Relaxation rate of a kinetically constrained spin chain

In equilibrium the sites of an infinite chain independently hold 0 or 1, with probabilities 2/5 and 3/5. Site i is redrawn at rate 1 in the surroundings 0·00, 0·11, 1·01, 1·11 (the dot is site i), and is frozen otherwise. Bound the generator's gap Δ.

All bounds are rounded outwards (lower ones down, upper ones up). The percentage width comes from the printed bounds, as does the percentage after “at least”, which is rounded down.

Minus the generator is H = Σhᵢ, where hᵢ = g(1 − average over site i), and the rate g depends on the context, which is written with a dot for that site. A site with 11 on its right is always mobile, so that string can spread to free any site, and only constants are invariant.

On 2 free sites (in parentheses) between fixed ones, the nonzero blocks of H are
0(00,01,10)00: [[6,−3,−3], [−2,2,0], [−2,0,2]]/5, eigenvalues 0, 2/5, 8/5
0(00,10,11)01: [[3,−3,0], [−2,5,−3], [0,−2,2]]/5, characteristic polynomial x(25x² − 50x + 19), eigenvalues 0, (5 − √6)/5, (5 + √6)/5
0(00,01,10,11)11: [[3,−3,0,0], [−2,5,0,−3], [0,0,3,−3], [0,−2,−2,4]]/5, characteristic polynomial x(x − 1)(5x² − 10x + 3), eigenvalues 0, (5 − √10)/5, 1, (5 + √10)/5
0(01,11)10 (and 4 more with this spectrum): [[3,−3], [−2,2]]/5, eigenvalues 0, 1
1(00,01,10,11)11: [[6,−3,−3,0], [−2,5,0,−3], [−2,0,5,−3], [0,−2,−2,4]]/5, eigenvalues 0, 1 (×2), 2

On 3 free sites, the slowest blocks of H are
0(000,001,010,100,101)00: [[9,−3,−3,−3,0], [−2,2,0,0,0], [−2,0,2,0,0], [−2,0,0,5,−3], [0,0,0,−2,2]]/5, characteristic polynomial x(5x − 2)(125x³ − 450x² + 405x − 62), eigenvalues 0, 0.192, 2/5, 1.14, 2.27
0(000,010,011,100,110,111)01: [[6,−3,0,−3,0,0], [−2,5,−3,0,0,0], [0,−2,5,0,0,−3], [−2,0,0,2,0,0], [0,0,0,0,3,−3], [0,0,−2,0,−2,4]]/5, characteristic polynomial x(x − 1)(25x² − 50x + 19)(25x² − 50x + 6), eigenvalues 0, (5 − √19)/5, (5 − √6)/5, 1, (5 + √6)/5, …
1(000,001,010,100,101)00: [[6,−3,−3,0,0], [−2,5,0,0,−3], [−2,0,2,0,0], [0,0,0,3,−3], [0,−2,0,−2,4]]/5, characteristic polynomial x(625x⁴ − 2500x³ + 3275x² − 1550x + 186), eigenvalues 0, 0.179, 0.708, 1.29, 1.82
1(000,010,011,110,111)01: [[3,−3,0,0,0], [−2,5,−3,0,0], [0,−2,5,0,−3], [0,0,0,3,−3], [0,0,−2,−2,4]]/5, characteristic polynomial x(625x⁴ − 2500x³ + 3350x² − 1700x + 249), eigenvalues 0, 0.243, 0.741, 1.26, 1.76

Upper bounds. A test function Σₓe^(ikx)uₓ gives Δ ≤ f/S, its Dirichlet form over its variance, per site. Below, [w] is 1 where the string w occurs and 0 elsewhere. For u = [01010] at k = π, f sums probability × rate × |change|² over one direction of each move that contributes: 010(1→0)00 144/15625 × 2/5 × 1; 0101(1→0)01 648/78125 × 2/5 × 1; 0101(1→0)11 972/78125 × 2/5 × 1. S is the Fourier sum of the covariances at all distances, and both come from unrounded values. The best few distinct bounds from each length of string, with k the best multiple of π/2 or π/3 for each u:
u | mean | covariance at distance 0, 1, … | k | S | f | Δ ≤
[0] | 2/5 | 6/25 | 0 | 6/25 | 426/3125 | 71/125
[00] | 4/25 | 84/625, 24/625 | 0 | 132/625 | 408/3125 | 34/55
[11] | 9/25 | 144/625, 54/625 | 0 | 252/625 | 864/3125 | 24/35
[010] | 12/125 | 0.0868, −144/15625, 216/15625 | π | 2076/15625 | 156/3125 | 65/173
[110] | 18/125 | 0.123, −324/15625, −324/15625 | π/2 | 2574/15625 | 54/625 | 75/143
[0101] | 36/625 | 0.0543, −0.00332, 0.0105, −0.00332 | π | 34596/390625 | 2556/78125 | 355/961
[01010] | 72/3125 | 0.0225, −0.000531, 0.00500, −0.000531, … | π | 0.0362 | 936/78125 | 0.331
[010101] | 216/15625 | 0.0136, −0.000191, 0.00313, −0.000191, … | π | 0.0222 | 0.00785 | 0.354
Optimizing u on 2, 3, 7, 9 sites (2, 4, 64, 256 parameters, 0.4 s) gives Δ ≤ 0.555, 0.316, 0.171, 0.154 at k = 0, 0, 11π/24, 23π/48.

Lower bounds. Let εₘ be the least nonzero level of m consecutive terms with the worst fixed boundary. Terms more than 2 apart commute, so their products are ≥ 0, and ‖h‖ ≤ 1. Squaring the block and adding its translates, as Knabe did, then gives Δ ≥ (mεₘ − 2²)/(m − 2), which no length below makes positive. More flexibly, a semidefinite program makes Σᵢⱼhᵢhⱼ/(m − |i − j|) − γΣhᵢ/m + Y⊗1 − 1⊗Y ≥ 0 on the block, where Y acts on the excited states of m − 1 terms, within each class of strings that they connect. Over all translates Y cancels and only distant products are missing, so H² ≥ γH and Δ ≥ γ.
m | largest matrix | εₘ ≥ | that boundary | unknowns in Y | γ | seconds
3 | 8 | 0.1282 | 0…01 | 23 | fails (≈ −0.72) | 0.06
4 | 16 | 0.0436 | 1…00 | 120 | fails (≈ −0.30) | 0.05
5 | 32 | 0.0605 | 1…00 | 540 | 0.0214 | 0.3
6 | 64 | 0.0525 | 1…00 | 2284 | 0.0809 | 4
7 | 128 | 0.0595 | 1…00 | – | not run | 0.08
8 | 256 | 0.0597 | 1…00 | – | not run | 0.2

What mattered at m = 5. Each version of that inequality is limited by a worst block state (uncertified), whose products at distance 0, 1, … add up to about the best γ, in units of its energy. With Y = 0 it has 1, 17, 37, 17, 28% of its energy on successive terms, whereas Y forces equal shares.
version | % of its energy in the leading contexts | products by distance | γ
Y = 0 | 0·00: 76, 1·01: 23, 1·11: 1 | 1.000, −0.389, −1.024, 0.008, 0.005 | none
no products beyond distance 2 | 0·00: 64, 1·01: 19, 1·11: 12, 0·11: 5 | 1.000, −0.342, −1.050 | none
full | 0·00: 40, 1·01: 24, 1·11: 22, 0·11: 14 | 1.0000, −0.2784, −0.7857, 0.0550, 0.0306 | 0.0214

So 0.0809 ≤ Δ ≤ 0.154, a width of 47% of the upper bound. The level ε₈ ≤ 0.0598, with 1, 1, 7, 7, 21, 33, 15, 15% of its energy on successive terms, lies at least 26% below Δ: the ends put it inside the bulk gap.